Magnetization steps of spins 1/2 on a Möbius ladder with 5 rungs

All 10 sites have spin s = 1/2. H = Σ J Sᵢ·Sⱼ over 15 bonds:
J = 1 on 1–2, 1–6, 1–10, 2–3, 2–7, 3–4, 3–8, 4–5, 4–9, 5–6, 5–10, 6–7, 7–8, 8–9, 9–10
Bound the lowest energy E(S) of each total spin. With M the total Sᶻ, which M are provably the ground state's in H − hM?

Bounds on E(S) are rounded outwards (lower ones down, upper ones up). Gaps, steps and percentages come from the printed numbers.

The polarized state has E(5) = 15×0.25 = 3.75. A magnon Σ uᵢS⁻ᵢ lowers this by ε if εuᵢ = Σⱼ J sⱼ(uᵢ − uⱼ). Here Σⱼ J sⱼ is 1.5 on every site, which leads to ε(ε − 3)(ε² − (5/2)ε + 5/4)²(ε² − (7/2)ε + 11/4)² = 0. The largest ε is 3. Magnons are bosons whose hard cores and SᶻSᶻ repulsion (J > 0) only raise the energy, so E(5 − k) ≥ 3.75 − 3k, and ε is the saturation field. A mode with this ε has u = 1 on {1,3,5,7,9} and −1 on {2,4,6,8,10}.

For S = 2, split H − 2M into solvable pieces, whose minima add up to a lower bound. S(A) sums the spins on the sites A, and a ⊗ b → c gives the sizes of two spins and of their sum. M′ is a piece's own M:
  0.5 S₁·S₂ − 0.5M′ is least at 1/2 ⊗ 1/2 → 0: 0.5×(−0.75) − 0.5×0 = −0.375; likewise S₁·S₁₀, S₂·S₃, S₃·S₄, S₄·S₅, S₅·S₆, S₆·S₇, S₇·S₈, S₈·S₉ and S₉·S₁₀
  0.5 S(1,5)·S(6,10) − 0.5M′ is least at 1 ⊗ 1 → 0: 0.5×(−2) − 0.5×0 = −1; likewise S(1,7)·S(2,6), S(2,8)·S(3,7), S(3,9)·S(4,8) and S(4,10)·S(5,9)
Bonds in several pieces get their full J: 2×0.5 = 1 on 1–2, 1–6 (and bonds equivalent by symmetry). The pieces' fields total 4×0.5 = 2 on every site. The sum is −10×0.375 − 5×1 = −8.75, so at M = S, E(S) ≥ −8.75 + 2S.

A moment bound minimizes ⟨H⟩ requiring only ⟨O†O⟩ ≥ 0 for spin polynomials O of a given degree (at degree 3, scalars and vectors on connected sites), and that S² acts as S(S+1) in the moments used. From degree 2 it also uses two facts about a sector's lowest state: ⟨[H, Sᵢ·Sⱼ×Sₖ]⟩ = 0, and ⟨[O, [H, O]]⟩ ≥ 0 for O = Σ c Sᵢ·Sⱼ. At S = 2 the sizes are 5 (<0.1 s), 51 (<0.1 s) and 174 (0.1 s) moments. Certified bounds on E(S), with the pieces retuned for each S:
S | multiplets | magnons ≥ | pieces ≥ | degree 1 ≥ | degree 2 ≥ | degree 3 ≥ | trial ≤
4 | 9 | 0.750 | 0.750 | −5.251 | 0.749 | 0.749 | 0.750
3 | 35 | −2.250 | −2.250 | −7.651 | −1.913 | −1.859 | −1.853
2 | 75 | −5.250 | −4.750 | −9.451 | −3.936 | −3.895 | −3.869
1 | 90 | −8.250 | −6.250 | −10.651 | −5.261 | −5.232 | −5.203
0 | 42 | −11.250 | −6.250 | −11.251 | −5.910 | −5.896 | −5.894

Relative to the spectrum's width, about 3.75 + 5.894 = 9.644, the worst gaps to the trial energies are 56% for magnons (at S = 0), 11% for pieces (at S = 1), 62% for degree 1 (at S = 4), 0.69% for degree 2 (at S = 2) and 0.30% for degree 3 (at S = 1).

M = S is lowest wherever its trial energy − hS is below the lower bound − hS′ of every other spin S′. That proves these steps below saturation:
  M = 0 between h = 0 and −5.232 + 5.894 = 0.662
  M = 1 between h = −5.203 + 5.896 = 0.693 and −3.895 + 5.203 = 1.308
  M = 2 between h = −3.869 + 5.232 = 1.363 and −1.859 + 3.869 = 2.01
  M = 3 between h = −1.853 + 3.895 = 2.042 and 0.75 + 1.853 = 2.603
  M = 4 between h = 0.75 + 1.859 = 2.609 and 3.75 − 0.75 = 3
The widest of these, at M = 0, spans 22% of the saturation field. The graph is bipartite, so Lieb–Mattis gives S = 0 at h = 0 without any numerics.